Gap of a frustration-free condensate with 3 modes

N bosons with annihilators a, b, c have the Hamiltonian H/N, where H = B₁†B₁ + B₂†B₂ + B₃†B₃ + B₄†B₄ + B₅†B₅ and
B₁ = a² − ab
B₂ = a² − b²
B₃ = a² − bc
B₄ = ab − b²
B₅ = bc − c²
Bound the least nonzero level Δ as N → ∞.

All bounds are rounded outwards (lower ones down, upper ones up). The percentage width comes from the printed bounds.

H is a sum of positive terms hᵢⱼ, one for each pair of particles. On monomials in the creation operators it acts by differentiation, and is an integer matrix. Two particles: H = [[6,−1,−2,−1,0], [−2,2,−2,0,0], [−2,−1,4,0,0], [−2,0,0,2,−2], [0,0,0,−1,2]] on a²,ab,b²,bc,c²; and H = 0 on any other pair. So a pair term has norm at most 7.579.

Upper bounds. A condensate φ on which every B vanishes has zero energy. Move one boson to an eigenvector of the weighted sum of ∇B∇Bᵀ/|φ|². That state is an eigenstate of H/N up to an error of order 1/√N, so each nonzero eigenvalue x is at least Δ. For example, by amplitudes a:b:c,
1:1:1 has [[10,−8,−2], [−8,8,0], [−2,0,2]]/3, x(3x² − 20x + 16) = 0, so Δ ≤ (10 − 2√13)/3 ≤ 0.92964.

Lower bounds. H² sums products of pair terms that coincide (≥ 0), share one particle (T) or are disjoint (R ≥ 0). If T + tR ≥ κH for n particles and some fixed t, averaging over the n-subsets of N particles gives T + tR(n − 3)/(N − 3) ≥ κH(N − 2)/(n − 2). For large N the left side is at most H², so Δ ≥ κ/(n − 2). For n = 3, κ is the least generalized eigenvalue away from the zero mode. On the class of connected states on which H acts:
a³,a²b,a²c,ab²,abc,ac²,b³,b²c,bc²,c³: H = [[18,−2,0,−2,−1,0,0,0,0,0], [−6,10,0,−4,0,0,−6,−2,0,0], [0,0,6,0,−1,0,0,−2,−2,0], [−6,−4,0,8,0,0,−6,0,0,0], [−6,0,−2,0,4,−2,0,−2,0,0], [0,0,0,0,−1,2,0,0,0,0], [0,−2,0,−2,0,0,12,0,0,0], [0,−2,−2,0,−1,0,0,8,−2,0], [0,0,−2,0,0,0,0,−2,6,−6], [0,0,0,0,0,0,0,0,−2,6]], T = [[222,−36,2,−26,−14,0,24,6,0,0], [−108,84,4,−28,6,0,−54,−20,2,0], [6,4,2,0,−2,2,0,−4,−4,6], [−78,−28,0,66,4,0,−72,4,0,0], [−84,12,−4,8,12,−4,0,−12,4,0], [0,0,2,0,−2,0,0,2,0,0], [24,−18,0,−24,0,0,102,0,0,0], [18,−20,−4,4,−6,2,0,40,−20,12], [0,2,−4,0,2,0,0,−20,34,−48], [0,0,2,0,0,0,0,4,−16,30]], 77κ⁹ − 3133κ⁸ + 49529κ⁷ − 381600κ⁶ + 1427850κ⁵ − 1907201κ⁴ − 1728182κ³ + 4902888κ² − 767304κ − 1533808 = 0, κ = −1.236
That proves nothing.

Lower bounds on Δ as n grows. Knabe's version uses only the n-particle gap ε and the pair term's norm, and the other columns are κ/(n − 2):
n | largest matrix | gap ε of H ≥ | Knabe (ε − 7.579)/(n − 2) | t = 0 | t = 1 | t = 100 | seconds
3 | 10 | 1.436 | none | fails (≈ −1.2) | fails (≈ −1.2) | fails (≈ −1.2) | 0.02
4 | 15 | 2.345 | none | fails (≈ −0.27) | 0.495 | 0.874 | 0.03
5 | 21 | 3.25 | none | 0.330 | 0.648 | 0.9221 | 0.03
7 | 36 | 5.086 | none | 0.594 | 0.747 | 0.9261 | 0.03
10 | 66 | 7.865 | 0.0357 | 0.640 | 0.806 | 0.9276 | 0.04
15 | 136 | 12.51 | 0.379 | 0.670 | 0.849 | 0.9285 | 0.1
25 | 351 | 21.8 | 0.618 | 0.691 | 0.882 | 0.92901 | 0.6

So 0.92901 ≤ Δ ≤ 0.92964, a width of 0.068% of the upper bound. A worst state (uncertified) at n = 25, t = 100 has mean composition 32:33:35%, against 33:33:33% (100% in all before rounding) for the best condensate above.